Ground-state bootstrap of coupled anharmonic modes

On the whole of ℝ², with ħ = 1, H = ½(p_x² + p_y²) + V and
  V = x² + x⁴ + y² + 0.5y⁴ − 0.25xy² + 0.5y³.
Bound the ground energy E₀ on both sides.

Bounds, including derived ones, are rounded outwards (lower ones down, upper ones up). Widths, growth factors and percentages come from the printed numbers, and keep two significant digits.

The partial derivatives of V are
  V_x = 4x³ − 0.25y² + 2x
  V_y = 2y³ − 0.5xy + 1.5y² + 2y
Stationarity, ⟨[H, O]⟩ = 0, gives
  O = xp_x: ⟨p_x²⟩ = 4⟨x⁴⟩ − 0.25⟨xy²⟩ + 2⟨x²⟩
  O = yp_y: ⟨p_y²⟩ = 2⟨y⁴⟩ − 0.5⟨xy²⟩ + 1.5⟨y³⟩ + 2⟨y²⟩
  O = p_x: 4⟨x³⟩ − 0.25⟨y²⟩ + 2⟨x⟩ = 0
  O = p_y: 2⟨y³⟩ − 0.5⟨xy⟩ + 1.5⟨y²⟩ + 2⟨y⟩ = 0
So E₀ = ⟨ε⟩, with ε = 3x⁴ + 1.5y⁴ − 0.625xy² + 1.25y³ + 2x² + 2y².

Every state has ⟨O†O⟩ ≥ 0, and the ground state also has ⟨O†[H, O]⟩ ≥ 0, as O cannot lower its energy. For O = ∂_x + W, with a polynomial W, these are ⟨P⟩ ≥ 0 and ⟨N⟩ ≥ 0, where
  P = xV_x + W² − W_x, N = ½V_xx − 2WV_x + 0.5|∇W|², and likewise in the other variables.

From below:
  O = ∂_x + 0.01 + 1.8x − 0.02y + 0.04x² − 0.14y²: P₁ = 4.0016x⁴ − 0.0112x²y² + 0.0196y⁴ + 0.144x³ − 0.0016x²y − 0.754xy² + 0.0056y³ + 5.2408x² − 0.072xy − 0.0024y² − 0.044x − 0.0004y − 1.7999
  O = ∂_y + 0.15 + 0.02x + 1.6y + 0.16y²: P₂ = 2.0256y⁴ − 0.4936xy² + 2.012y³ + 0.0004x² + 0.064xy + 4.608y² + 0.006x + 0.16y − 1.5775
  ε − 0.5P₁ − 0.5P₂ = 0.9992x⁴ + 0.0056x²y² + 0.4774y⁴ − 0.072x³ + 0.0008x²y − 0.0012xy² + 0.2412y³ − 0.6206x² + 0.004xy − 0.3028y² + 0.019x − 0.0798y + 1.6887
This equals 1.52 + vᵀGv, where the positive pivots of G's Gaussian elimination show that it is a sum of squares:
  v = (y², x², y, x, 1), G = [0.4774, 0.0028, 0.1206, −0.0006, −0.17; 0.0028, 0.9992, 0.0004, −0.036, −0.315; 0.1206, 0.0004, 0.0372, 0.002, −0.0399; −0.0006, −0.036, 0.002, 0.0094, 0.0095; −0.17, −0.315, −0.0399, 0.0095, 0.1687], pivots ≈ 0.48, 1.0, 0.0067, 0.0074, 0.0070
Hence E₀ ≥ 1.52.

From above:
  O = ∂_x + 2.5x: N₃ = −20x⁴ + 1.25xy² − 4x² + 4.125
  O = ∂_y + 2.1y: N₄ = −8.4y⁴ + 2.1xy² − 6.3y³ − 5.4y² − 0.25x + 1.5y + 3.205
  −ε − 0.23N₃ − 0.27N₄ + 0.08V_y = 1.6x⁴ + 0.768y⁴ − 0.2295xy² + 0.611y³ − 1.08x² − 0.04xy − 0.422y² + 0.0675x − 0.245y − 1.8141
This equals −2.13 + vᵀGv:
  v = (y², xy, x², y, x, 1), G = [0.768, 0, −0.02, 0.3055, −0.095, −0.28; 0, 0.04, 0, −0.01975, −0.011, 0.009; −0.02, 0, 1.6, 0.011, 0, −0.55; 0.3055, −0.01975, 0.011, 0.138, −0.029, −0.1225; −0.095, −0.011, 0, −0.029, 0.02, 0.03375; −0.28, 0.009, −0.55, −0.1225, 0.03375, 0.3159], pivots ≈ 0.77, 0.040, 1.6, 0.0065, 0.0035, 0.017
Hence E₀ ≤ 2.13.

Give weight 1 to x and y and weight 2 to each momentum. Both conditions, for all O up to a total weight, and stationarity, for products of two such O, form a semidefinite program in the moments. Its least and greatest ⟨H⟩ bound E₀, and its duals are checked exactly. The width between the bounds is relative to the zero-point energy, E₀ − min V ≈ 1.74.

constraints | free moments | lower | upper | width | seconds
⟨V⟩ with position moments only | 14 | −0.0001 | none | — | 0.01
weight 2, without ⟨O†[H, O]⟩ ≥ 0 | 11 | 1.53 | none | — | 0.02
weight 2 (8 operators) | 17 | 1.53 | 2.09 | 0.32 | 0.02
weight 3 (16 operators) | 35 | 1.7383 | 1.755 | 0.0096 | 0.07
weight 4 (30 operators) | 52 | 1.7394877 | 1.73964 | 8.8×10⁻⁵ | 0.3
weight 5 (50 operators) | 85 | 1.73949112 | 1.73949121 | 5.2×10⁻⁸ | 2

Trial states give E₀ ≤ 1.73991 (Hartree product) and E₀ ≤ 1.73949113 (44 oscillator states a variable). The bootstrap's upper bound passes the first at weight 4.

With constraints left out at weight 4, each bound's distance from the opposite end of the best interval, [1.73949112, 1.73949113], grows by the factor in brackets:

restriction | lower | upper
no product of two momenta | 1.739463 (×8.2) | 1.73966 (×1.1)
no O above weight 2 mixes variables | 1.7394847 (×1.9) | 1.73979 (×2.0)
⟨O†O⟩ only without momenta | 1.57 (×49000) | 1.769 (×200)
no O of weight 4 acts on x | 1.73885 (×190) | 1.7487 (×62)
no O of weight 4 acts on y | 1.73899 (×150) | 1.7450 (×37)

The same constraints bound other means. The further columns are uncertified.

mean of | certified at weight 4 | a loose optimum at weight 2, without ⟨O†[H, O]⟩ ≥ 0 | Hartree product state
x | [0.01587, 0.01596] | 0.016 | 0.016
y | [−0.11394, −0.11387] | −0.13 | −0.11
x² | [0.23388, 0.23406] | 0.28 | 0.23
y² | [0.29056, 0.29072] | 0.34 | 0.29
xy | [−0.004049, −0.003996] | −0.0057 | −0.0018
x⁴ | [0.15329, 0.15344] | 0.080 | 0.15
p_x² | [1.07929, 1.07953] | 0.88 | 1.08

The variance of y is at least 0.277, so the dipole sum rule makes its polarizability at least 4 × 0.277² ≥ 0.306. A Gaussian with variances 0.23 and 0.27, centred at (0.02, −0.12), gives E₀ ≤ 1.7508, above the best upper bound by 0.65% of the zero-point energy. The harmonic approximation min V + ½Σω, with min V ≈ 0 and ω ≈ 1.41, 1.41, gives 1.41, which is provably too low.